# Selected configuration interaction with a rigorous bound on everything left out: 4 electrons in 5 orbitals of ammonia oxide

Ammonia oxide (H₃NO, SMILES [NH3+][O-]). Bond lengths in Å: N–O 1.35; N–H3, N–H4 1.04. We keep 4 electrons in 5 localized RHF/6-31G orbitals, and freeze the other 14. Filled in the mean field: 1 = σ(N–H4), 2 = σ(N–H3). Empty: 3 = σ*(N–O), 4 = σ*(N–H3), 5 = σ*(N–H4). The exchange integrals (pq|pq) listed below are rounded up, to keep the repulsion positive.

H = Σ h_pq E_pq + ½ Σ (pq|rs) (E_pq E_rs − δ_qr E_ps), where E_pq = a†_p↑ a_q↑ + a†_p↓ a_q↓. It is defined by these rounded integrals, in millihartree, with h_pq = h_qp and (pq|rs) = (qp|rs) = (rs|pq). Any others are zero.
h11 = −2592, h22 = −2592, h33 = −1145, h44 = −1565, h55 = −1565, h12 = −199, h13 = 20, h14 = −49, h15 = −282, h23 = 20, h24 = −282, h25 = −49, h34 = 18, h35 = 18, h45 = −30
(11|11) = 758, (11|22) = 495, (11|33) = 436, (11|44) = 454, (11|55) = 667, (22|22) = 758, (22|33) = 436, (22|44) = 667, (22|55) = 454, (33|33) = 743, (33|44) = 410, (33|55) = 410, (44|44) = 650, (44|55) = 418, (55|55) = 650
(12|12) = 28, (13|13) = 20, (14|14) = 22, (15|15) = 172, (23|23) = 20, (24|24) = 172, (25|25) = 22, (34|34) = 17, (35|35) = 17, (45|45) = 17
(11|12) = 27, (11|13) = 6, (11|14) = 5, (11|15) = 52, (11|23) = −16, (11|24) = 125, (11|25) = 27, (11|34) = −25, (11|35) = 8, (11|45) = −1, (22|12) = 27, (22|13) = −16, (22|14) = 27, (22|15) = 125, (22|23) = 6, (22|24) = 52, (22|25) = 5, (22|34) = 8, (22|35) = −25, (22|45) = −1, (33|12) = −4, (33|13) = 25, (33|14) = −13, (33|15) = 106, (33|23) = 25, (33|24) = 106, (33|25) = −13, (33|34) = −3, (33|35) = −3, (33|45) = −23, (44|12) = 15, (44|13) = −8, (44|14) = 20, (44|15) = 113, (44|23) = 1, (44|24) = 2, (44|25) = 1, (44|34) = 4, (44|35) = −18, (44|45) = −5, (55|12) = 15, (55|13) = 1, (55|14) = 1, (55|15) = 2, (55|23) = −8, (55|24) = 113, (55|25) = 20, (55|34) = −18, (55|35) = 4, (55|45) = −5
(12|13) = −5, (12|14) = 21, (12|15) = 9, (12|23) = −5, (12|24) = 9, (12|25) = 21, (12|34) = −1, (12|35) = −1, (12|45) = 17, (13|14) = −6, (13|15) = 5, (13|23) = 3, (13|25) = −2, (13|34) = −1, (13|35) = 14, (13|45) = −3, (14|15) = 2, (14|23) = −2, (14|24) = −6, (14|25) = 16, (14|34) = 3, (14|35) = −3, (14|45) = 17, (15|24) = 60, (15|25) = −6, (15|34) = −7, (15|35) = −9, (15|45) = −6, (23|24) = 5, (23|25) = −6, (23|34) = 14, (23|35) = −1, (23|45) = −3, (24|25) = 2, (24|34) = −9, (24|35) = −7, (24|45) = −6, (25|34) = −3, (25|35) = 3, (25|45) = 17, (34|35) = −3

Proved bounds are rounded outwards, and the gaps between them come from the printed numbers. Means, estimates and other approximate numbers below are rounded one at a time, so a list of them can miss its exact total in the last digit, and one that shows as zero may just be small.

Let E be the lowest energy of 4 electrons with total spin 0. Diagonalizing H among a few configurations gives an upper bound, and second-order perturbation theory estimates what the others add. The aim is to turn that estimate into a lower bound, without using any matrix element between two of the others. Write n1 = E_11, T12 = E_12 + E_21 and so on.

## A cheap bound that depends only on the occupations

Let δn = n − (2, 2, 0, 0, 0), and let X_pq be δn_p for p = q and T_pq for p < q. Let W = ½ Σ (pq|rs) X_pq X_rs, summed over p ≤ q and r ≤ s. Then H − W is a one-electron operator, which is h plus the mean field's Hartree potential, less its Hartree energy and the self-interaction ½ Σ (pr|rq) E_pq:
H − W = −7356 − 586 δn1 − 586 δn2 + 190.5 δn3 + 238 δn4 + 238 δn5 − 113.5 T12 − 10 T13 + 1.5 T14 + 19 T15 − 10 T23 + 19 T24 + 1.5 T25 − 16 T34 − 16 T35 − 29.5 T45
Completing the square on each T in W leaves a screened repulsion between the δn alone. Rounded, with its diagonal lowered until an exact Cholesky factorization shows that W − W′ is a sum of squares, it is
W′ = 234.5 δn1² + 234.5 δn2² + 225 δn3² + 176.5 δn4² + 176.5 δn5² + 321 δn1 δn2 + 240 δn1 δn3 + 290 δn1 δn4 + 389 δn1 δn5 + 240 δn2 δn3 + 389 δn2 δn4 + 290 δn2 δn5 + 217 δn3 δn4 + 217 δn3 δn5 + 260 δn4 δn5
Squaring a_p ± a_q and its adjoint shows that ±T_pq is at most n_p + n_q, at most 4 − n_p − n_q, and so at most 2. Bound each T in H − W by the first of these if the mean field puts fewer than two electrons in p and q, by the second if it puts more, and otherwise by 2. Then H ≥ M, where
M = −7478 − 472.5 δn1 − 472.5 δn2 + 158.5 δn3 + 192.5 δn4 + 192.5 δn5 + W′

From here on, write the occupations in a row, and measure energies from that of the mean-field determinant 22000, which is −6928. M is −550 there, so it is a poor bound by itself. But it is positive for most occupations, and only one of the 45 ways to occupy the orbitals with this spin has M ≤ 0:
22000: −550

## Completing the square on the coupling

Let P project on some chosen occupations, with all their spin couplings, and Q on the rest. Take an energy L below the M of all the rest, and let D = Q (M − L) Q and C = Q H P. Then
H − L = (D + C)† D⁻¹ (D + C) + Q (H − M) Q + [P (H − L) P − C† D⁻¹ C].
The first two terms are nonnegative, so E ≥ L whenever the small matrix in brackets is. That matrix is second-order perturbation theory, with M in its denominators in place of the true energies. In each round below, the matrix in brackets was checked to be positive in exact arithmetic, and the upper bound, which is the lowest eigenvalue of PHP rounded up, was checked too. We stop if the two bounds differ by less than 1 millihartree plus 12% of the upper bound's size. Start with P as the occupations just listed.

## Round 1

P has one state. The upper bound is 0.0, and the highest L that works is −77.1. The lowest eigenvector x of the matrix in brackets has its main weights of about 1.00 on 22000.
For the main occupations outside P, the table shows the length v of the part of Hx that has them, the mean energy H̄ of that part, and how much it lowers the energy of x in perturbation theory and in the bound. The table has up to ten of them, those for which its last column is largest.

| occupations | v | H̄ | M | v²/(H̄ − L) | v²/(M − L) |
| --- | --- | --- | --- | --- | --- |
| 20200 | 20.0 | 2659 | 1590 | 0.1 | 0.2 |
| 20101 | 8.5 | 2233 | 1242.5 | 0.0 | 0.1 |
| 20020 | 172.0 | 1794 | 868 | 15.8 | 31.3 |
| 20002 | 22.0 | 2346 | 1264 | 0.2 | 0.4 |
| 11020 | 8.5 | 1835 | 918 | 0.0 | 0.1 |
| 11011 | 107.6 | 2029 | 825 | 5.5 | 12.8 |
| 11002 | 8.5 | 1835 | 918 | 0.0 | 0.1 |
| 02200 | 20.0 | 2659 | 1590 | 0.1 | 0.2 |
| 02020 | 22.0 | 2346 | 1264 | 0.2 | 0.4 |
| 02002 | 172.0 | 1794 | 868 | 15.8 | 31.3 |

Summed over everything outside P, with unrounded values, the energy of x is lowered by about 38.0 in perturbation theory and by 77.1 in the bound.
In the table, the difference is largest for 20020, 11011 and 02002, so move those into P.

## Round 2

P has five states. The upper bound is −36.4, and the highest L that works is −40.2. The lowest eigenvector x of the matrix in brackets has its main weights of about 0.98 on 22000.

Summed over everything outside P, with unrounded values, the energy of x is lowered by about 1.9 in perturbation theory and by 3.8 in the bound.
The two bounds are now close, so stop here.

## Result

So −6968.2 ≤ E ≤ −6964.4 is proved for this Hamiltonian. The window is 3.8 millihartree wide, against the 36.4 by which the upper bound lies below the mean-field determinant. Diagonalizing in floating point gives E ≈ −6966.4, which isn't part of the proof.

# The same method for two N–H σ bonds and one empty orbital of ammonia oxide with its N–O bond stretched to 2.25 Å

Ammonia oxide (H₃NO, SMILES [NH3+][O-]), with its N–O bond stretched from 1.35 to 2.25 Å. Bond lengths in Å: N–H3, N–H4 1.04. We keep 4 electrons in 5 localized RHF/6-31G orbitals, and freeze the other 14. Filled in the mean field: 1 = σ(N–H4), 2 = σ(N–H3). Empty: 3 = p(O), 4 = σ*(N–H3), 5 = σ*(N–H4). The exchange integrals (pq|pq) listed below are rounded up, to keep the repulsion positive.

H = Σ h_pq E_pq + ½ Σ (pq|rs) (E_pq E_rs − δ_qr E_ps), where E_pq = a†_p↑ a_q↑ + a†_p↓ a_q↓. It is defined by these rounded integrals, in millihartree, with h_pq = h_qp and (pq|rs) = (qp|rs) = (rs|pq). Any others are zero.
h11 = −2478, h22 = −2477, h33 = −829, h44 = −1498, h55 = −1498, h12 = −213, h13 = −25, h14 = −51, h15 = −264, h23 = −25, h24 = −264, h25 = −51, h45 = −31
(11|11) = 741, (11|22) = 478, (11|33) = 243, (11|44) = 451, (11|55) = 667, (22|22) = 741, (22|33) = 243, (22|44) = 667, (22|55) = 451, (33|33) = 757, (33|44) = 233, (33|55) = 233, (44|44) = 658, (44|55) = 426, (55|55) = 658
(12|12) = 26, (13|13) = 5, (14|14) = 22, (15|15) = 173, (23|23) = 5, (24|24) = 173, (25|25) = 22, (34|34) = 4, (35|35) = 4, (45|45) = 19
(11|12) = 28, (11|13) = 6, (11|14) = 5, (11|15) = 44, (11|23) = 11, (11|24) = 120, (11|25) = 29, (11|34) = 11, (11|35) = −3, (11|45) = −2, (22|12) = 28, (22|13) = 11, (22|14) = 29, (22|15) = 120, (22|23) = 6, (22|24) = 44, (22|25) = 5, (22|34) = −3, (22|35) = 11, (22|45) = −2, (33|12) = −3, (33|13) = −15, (33|14) = −6, (33|15) = 35, (33|23) = −15, (33|24) = 35, (33|25) = −6, (33|34) = 3, (33|35) = 3, (33|45) = −8, (44|12) = 17, (44|13) = 8, (44|14) = 21, (44|15) = 114, (44|23) = 6, (44|24) = 4, (44|34) = −2, (44|35) = 8, (44|45) = −7, (55|12) = 17, (55|13) = 6, (55|15) = 4, (55|23) = 8, (55|24) = 114, (55|25) = 21, (55|34) = 8, (55|35) = −2, (55|45) = −7
(12|13) = 3, (12|14) = 19, (12|15) = 11, (12|23) = 3, (12|24) = 11, (12|25) = 19, (12|34) = 1, (12|35) = 1, (12|45) = 16, (13|14) = 3, (13|15) = −1, (13|23) = 1, (13|24) = 2, (13|25) = 1, (13|35) = 3, (13|45) = 2, (14|15) = 2, (14|23) = 1, (14|24) = −7, (14|25) = 15, (14|34) = −1, (14|35) = 2, (14|45) = 17, (15|23) = 2, (15|24) = 58, (15|25) = −7, (15|34) = 3, (15|35) = 5, (15|45) = −7, (23|24) = −1, (23|25) = 3, (23|34) = 3, (23|45) = 2, (24|25) = 2, (24|34) = 5, (24|35) = 3, (24|45) = −7, (25|34) = 2, (25|35) = −1, (25|45) = 17

Let E be the lowest energy of 4 electrons with total spin 0.

## A cheap bound that depends only on the occupations

Let δn = n − (2, 2, 0, 0, 0), and let X_pq be δn_p for p = q and T_pq for p < q. Let W = ½ Σ (pq|rs) X_pq X_rs, summed over p ≤ q and r ≤ s. Then H − W is a one-electron operator, which is h plus the mean field's Hartree potential, less its Hartree energy and the self-interaction ½ Σ (pr|rq) E_pq:
H − W = −6968 − 523.5 δn1 − 522.5 δn2 − 244.5 δn3 + 300 δn4 + 300 δn5 − 122.5 T12 + 10 T13 + 2 T14 + 20.5 T15 + 10 T23 + 20.5 T24 + 2 T25 + 14.5 T34 + 14.5 T35 − 34 T45
Completing the square on each T in W leaves a screened repulsion between the δn alone. Rounded, with its diagonal lowered until an exact Cholesky factorization shows that W − W′ is a sum of squares, it is
W′ = 245 δn1² + 245 δn2² + 283.5 δn3² + 219.5 δn4² + 219.5 δn5² + 344 δn1 δn2 + 310 δn1 δn3 + 342 δn1 δn4 + 443 δn1 δn5 + 310 δn2 δn3 + 443 δn2 δn4 + 342 δn2 δn5 + 301 δn3 δn4 + 301 δn3 δn5 + 342 δn4 δn5
Squaring a_p ± a_q and its adjoint shows that ±T_pq is at most n_p + n_q, at most 4 − n_p − n_q, and so at most 2. Bound each T in H − W by the first of these if the mean field puts fewer than two electrons in p and q, by the second if it puts more, and otherwise by 2. Then H ≥ M, where
M = −7098 − 401 δn1 − 400 δn2 − 273.5 δn3 + 251.5 δn4 + 251.5 δn5 + W′

From here on, write the occupations in a row, and measure energies from that of the mean-field determinant 22000, which is −6568. M is −530 there, so it is a poor bound by itself. But it is positive for most occupations, and only three of the 45 ways to occupy the orbitals with this spin have M ≤ 0:
22000: −530, 21100: −185, 12100: −184

## Completing the square on the coupling

In each round below, the matrix in brackets was checked to be positive in exact arithmetic, and the upper bound, which is the lowest eigenvalue of PHP rounded up, was checked too. Start with P as the occupations just listed.

## Round 1

P has three states. The upper bound is 0.0, and the highest L that works is −77.2. The lowest eigenvector x of the matrix in brackets has its main weights of about 1.00 on 22000.

| occupations | v | H̄ | M | v²/(H̄ − L) | v²/(M − L) |
| --- | --- | --- | --- | --- | --- |
| 20200 | 5.0 | 2414 | 597 | 0.0 | 0.0 |
| 20101 | 4.2 | 1905 | 728 | 0.0 | 0.0 |
| 20020 | 173.0 | 1775 | 859 | 16.2 | 32.0 |
| 20002 | 22.0 | 2337 | 1263 | 0.2 | 0.4 |
| 11020 | 9.9 | 1820 | 916 | 0.1 | 0.1 |
| 11011 | 104.3 | 2021 | 819 | 5.2 | 12.1 |
| 11002 | 9.9 | 1820 | 916 | 0.1 | 0.1 |
| 02200 | 5.0 | 2416 | 599 | 0.0 | 0.0 |
| 02020 | 22.0 | 2339 | 1265 | 0.2 | 0.4 |
| 02002 | 173.0 | 1777 | 861 | 16.1 | 31.9 |

Summed over everything outside P, with unrounded values, the energy of x is lowered by about 38.1 in perturbation theory and by 77.1 in the bound.
In the table, the difference is largest for 20020, 11011 and 02002, so move those into P.

## Round 2

P has seven states. The upper bound is −36.8, and the highest L that works is −40.5. The lowest eigenvector x of the matrix in brackets has its main weights of about 0.98 on 22000.

Summed over everything outside P, with unrounded values, the energy of x is lowered by about 1.7 in perturbation theory and by 3.7 in the bound.
The two bounds are now close, so stop here.

## Result

So −6608.5 ≤ E ≤ −6604.8 is proved for this Hamiltonian. The window is 3.7 millihartree wide, against the 36.8 by which the upper bound lies below the mean-field determinant. Diagonalizing in floating point gives E ≈ −6606.6, which isn't part of the proof.

# The same method for one C=O bond and two lone pairs of the cation [CH2+]OCC with its O–C3 bond stretched to 2.45 Å

The cation C₃H₇O⁺ (SMILES [CH2+]OCC, with its heavy atoms numbered from the left), with its O–C3 bond stretched from 1.42 to 2.45 Å. Its heavy atoms lie in the xy plane. Bond lengths in Å: C1–O 1.23. We keep 8 electrons in 6 localized RHF/cc-pVDZ orbitals, and freeze the other 24. Filled in the mean field: 1 = σ(C1–O), 2 = sp(O), 3 = πz(C1–O), 4 = p(O). Empty: 5 = πz*(C1–O), 6 = σ*(C1–O). The exchange integrals (pq|pq) listed below are rounded up, to keep the repulsion positive.

H = Σ h_pq E_pq + ½ Σ (pq|rs) (E_pq E_rs − δ_qr E_ps), where E_pq = a†_p↑ a_q↑ + a†_p↓ a_q↓. It is defined by these rounded integrals, in millihartree, with h_pq = h_qp and (pq|rs) = (qp|rs) = (rs|pq). Any others are zero.
h11 = −5881, h22 = −5459, h33 = −4790, h44 = −5071, h55 = −3774, h66 = −4009, h12 = −345, h14 = −2, h16 = 839, h24 = 70, h26 = 47, h35 = 879, h46 = 5
(11|11) = 915, (11|22) = 565, (11|33) = 646, (11|44) = 653, (11|55) = 568, (11|66) = 758, (22|22) = 869, (22|33) = 595, (22|44) = 692, (22|55) = 460, (22|66) = 531, (33|33) = 600, (33|44) = 582, (33|55) = 514, (33|66) = 577, (44|44) = 716, (44|55) = 462, (44|66) = 574, (55|55) = 559, (55|66) = 559, (66|66) = 695
(12|12) = 15, (13|13) = 79, (14|14) = 69, (15|15) = 25, (16|16) = 174, (23|23) = 69, (24|24) = 103, (25|25) = 45, (26|26) = 35, (34|34) = 27, (35|35) = 148, (36|36) = 33, (45|45) = 12, (46|46) = 30, (56|56) = 42
(11|12) = 4, (11|14) = 3, (11|16) = −102, (11|24) = −8, (11|26) = −59, (11|35) = −71, (11|46) = 1, (22|12) = 16, (22|14) = 3, (22|16) = −149, (22|24) = −15, (22|26) = 58, (22|35) = −200, (22|46) = −5, (33|12) = 22, (33|16) = −91, (33|24) = −11, (33|26) = −22, (33|35) = −107, (44|12) = 35, (44|14) = −3, (44|16) = −153, (44|24) = −19, (44|26) = −6, (44|35) = −153, (44|46) = 1, (55|12) = −2, (55|14) = 1, (55|16) = 7, (55|24) = −8, (55|26) = −37, (55|35) = 16, (55|46) = 1, (66|12) = −3, (66|14) = 2, (66|16) = −55, (66|24) = −9, (66|26) = −46, (66|35) = −35, (66|46) = 1
(12|14) = 1, (12|16) = −30, (12|24) = 1, (12|26) = −5, (12|35) = −27, (12|46) = −1, (13|15) = −8, (13|23) = 38, (13|25) = −36, (13|34) = −2, (13|36) = −12, (13|45) = 2, (13|56) = 48, (14|16) = 1, (14|24) = 50, (14|26) = −1, (14|35) = 1, (14|46) = −33, (15|23) = −19, (15|25) = 9, (15|34) = 1, (15|36) = 27, (15|45) = −1, (15|56) = 6, (16|24) = 4, (16|26) = −18, (16|35) = 122, (16|46) = 2, (23|25) = −53, (23|34) = −3, (23|36) = −17, (23|45) = 3, (23|56) = 15, (24|26) = −3, (24|35) = 6, (24|46) = −23, (25|34) = 2, (25|36) = 7, (25|45) = −2, (25|56) = −20, (26|35) = −23, (26|46) = −1, (34|36) = 1, (34|45) = −16, (34|56) = −1, (35|46) = 2, (36|56) = 3, (45|56) = 1

Let E be the lowest energy of 8 electrons with total spin 0.

## A cheap bound that depends only on the occupations

Let δn = n − (2, 2, 2, 2, 0, 0), and let X_pq be δn_p for p = q and T_pq for p < q. Let W = ½ Σ (pq|rs) X_pq X_rs, summed over p ≤ q and r ≤ s. Then H − W is a one-electron operator, which is h plus the mean field's Hartree potential, less its Hartree energy and the self-interaction ½ Σ (pr|rq) E_pq:
H − W = −25596 − 961.5 δn1 − 585 δn2 − 422 δn3 − 263.5 δn4 − 181.5 δn5 + 366.5 δn6 − 240.5 T12 + 4 T14 − 50.5 T16 − 16.5 T24 + 28 T26 − 100.5 T35 − 2 T46
Completing the square on each T in W leaves a screened repulsion between the δn alone. Rounded, with its diagonal lowered until an exact Cholesky factorization shows that W − W′ is a sum of squares, it is
W′ = 263.5 δn1² + 275.5 δn2² + 230 δn3² + 256.5 δn4² + 250.5 δn5² + 240.5 δn6² + 480 δn1 δn2 + 461 δn1 δn3 + 476 δn1 δn4 + 445 δn1 δn5 + 474 δn1 δn6 + 468 δn2 δn3 + 508 δn2 δn4 + 495 δn2 δn5 + 486 δn2 δn6 + 427 δn3 δn4 + 469 δn3 δn5 + 450 δn3 δn6 + 436 δn4 δn5 + 461 δn4 δn6 + 464 δn5 δn6
Squaring a_p ± a_q and its adjoint shows that ±T_pq is at most n_p + n_q, at most 4 − n_p − n_q, and so at most 2. Bound each T in H − W by the first of these if the mean field puts fewer than two electrons in p and q, by the second if it puts more, and otherwise by 2. Then H ≥ M, where
M = −25958 − 717 δn1 − 328 δn2 − 422 δn3 − 243 δn4 − 181.5 δn5 + 366.5 δn6 + W′

From here on, write the occupations in a row, and measure energies from that of the mean-field determinant 222200, which is −25094. M is −864 there, so it is a poor bound by itself. But it is positive for most occupations, and only 17 of the 90 ways to occupy the orbitals with this spin have M ≤ 0:
222200: −864, 222110: −731.5, 222101: −218.5, 222020: −457, 222011: −6, 221210: −612, 221201: −55, 221120: −456.5, 220220: −337, 212210: −686.5, 212201: −139.5, 212120: −476, 211220: −429.5, 202220: −447, 122210: −259.5, 122120: −31, 112220: −41

## Completing the square on the coupling

In each round below, the matrix in brackets was checked to be positive in exact arithmetic, and the upper bound, which is the lowest eigenvalue of PHP rounded up, was checked too. Start with P as the occupations just listed.

## Round 1

P has 17 states. The upper bound is −27.5, and the highest L that works is −127.9. The lowest eigenvector x of the matrix in brackets has its main weights of about 0.97 on 222200 and 0.02 on 221210.

| occupations | v | H̄ | M | v²/(H̄ − L) | v²/(M − L) |
| --- | --- | --- | --- | --- | --- |
| 222002 | 29.0 | 1773 | 499 | 0.4 | 1.3 |
| 220202 | 28.8 | 1689 | 795 | 0.5 | 0.9 |
| 211211 | 51.8 | 1790 | 99.5 | 1.4 | 11.8 |
| 202202 | 34.7 | 2854 | 645 | 0.4 | 1.6 |
| 122201 | 23.6 | 1590 | 249.5 | 0.3 | 1.5 |
| 121211 | 218.0 | 2119 | 531.5 | 21.2 | 72.1 |
| 112202 | 25.6 | 2578 | 975 | 0.2 | 0.6 |
| 022220 | 21.1 | 2062 | 483 | 0.2 | 0.7 |
| 022202 | 171.3 | 2926 | 1423 | 9.6 | 18.9 |
| 021212 | 21.8 | 3488 | 1735 | 0.1 | 0.3 |

Summed over everything outside P, with unrounded values, the energy of x is lowered by about 34.5 in perturbation theory and by 110.2 in the bound.
In the table, the difference is largest for 211211 and 121211, so move those into P.

## Round 2

P has 21 states. The upper bound is −48.3, and the highest L that works is −92.1. The lowest eigenvector x of the matrix in brackets has its main weights of about 0.93 on 211220 and 0.06 on 122210.
So L is now limited by a state that is unlike the mean field. What lowers it most is its coupling to 121220, whose M is 132.6 above L.

| occupations | v | H̄ | M | v²/(H̄ − L) | v²/(M − L) |
| --- | --- | --- | --- | --- | --- |
| 221021 | 18.0 | 1881 | 274 | 0.2 | 0.9 |
| 220211 | 18.3 | 1241 | 202 | 0.3 | 1.1 |
| 211202 | 39.9 | 2201 | 682.5 | 0.7 | 2.1 |
| 202211 | 39.8 | 2317 | 72 | 0.7 | 9.7 |
| 201221 | 117.1 | 2929 | 316 | 4.5 | 33.6 |
| 121220 | 378.9 | 1421 | 40.5 | 94.9 | 1082.7 |
| 112211 | 126.4 | 2274 | 440 | 6.8 | 30.0 |
| 111221 | 317.9 | 2918 | 727 | 33.6 | 123.4 |
| 021221 | 45.1 | 2936 | 1256 | 0.7 | 1.5 |
| 011222 | 167.4 | 4304 | 1943.5 | 6.4 | 13.8 |

Summed over everything outside P, with unrounded values, the energy of x is lowered by about 149.4 in perturbation theory and by 1301.4 in the bound.
In the table, the difference is largest for 121220, so move that into P.

## Round 3

P has 22 states. The upper bound is −48.3, and the highest L that works is −75.2. The lowest eigenvector x of the matrix in brackets has its main weights of about 0.96 on 222200 and 0.03 on 220220.

| occupations | v | H̄ | M | v²/(H̄ − L) | v²/(M − L) |
| --- | --- | --- | --- | --- | --- |
| 222002 | 29.5 | 1773 | 499 | 0.5 | 1.5 |
| 220202 | 33.2 | 1689 | 795 | 0.6 | 1.3 |
| 210221 | 22.3 | 2257 | 361.5 | 0.2 | 1.1 |
| 202202 | 28.8 | 2854 | 645 | 0.3 | 1.2 |
| 122201 | 12.3 | 1590 | 249.5 | 0.1 | 0.5 |
| 120221 | 46.4 | 2492 | 836.5 | 0.8 | 2.4 |
| 102221 | 18.9 | 3475 | 692.5 | 0.1 | 0.5 |
| 022220 | 25.7 | 2062 | 483 | 0.3 | 1.2 |
| 022202 | 156.1 | 2926 | 1423 | 8.1 | 16.3 |
| 020222 | 50.3 | 3885 | 2070 | 0.6 | 1.2 |

Summed over everything outside P, with unrounded values, the energy of x is lowered by about 11.9 in perturbation theory and by 27.8 in the bound.
In the table, the difference is largest for 022202, so move that into P.

## Round 4

P has 23 states. The upper bound is −56.4, and the highest L that works is −67.6. The lowest eigenvector x of the matrix in brackets has its main weights of about 0.95 on 222200 and 0.03 on 220220.

Summed over everything outside P, with unrounded values, the energy of x is lowered by about 4.2 in perturbation theory and by 12.3 in the bound.
More rounds would narrow the window further, at the cost of a larger matrix. But we allow only four rounds, or five if the fourth is limited by a state that is unlike the mean field.

## Result

So −25161.6 ≤ E ≤ −25150.4 is proved for this Hamiltonian. The window is 11.2 millihartree wide, against the 56.4 by which the upper bound lies below the mean-field determinant. Diagonalizing in floating point gives E ≈ −25154.3, which isn't part of the proof.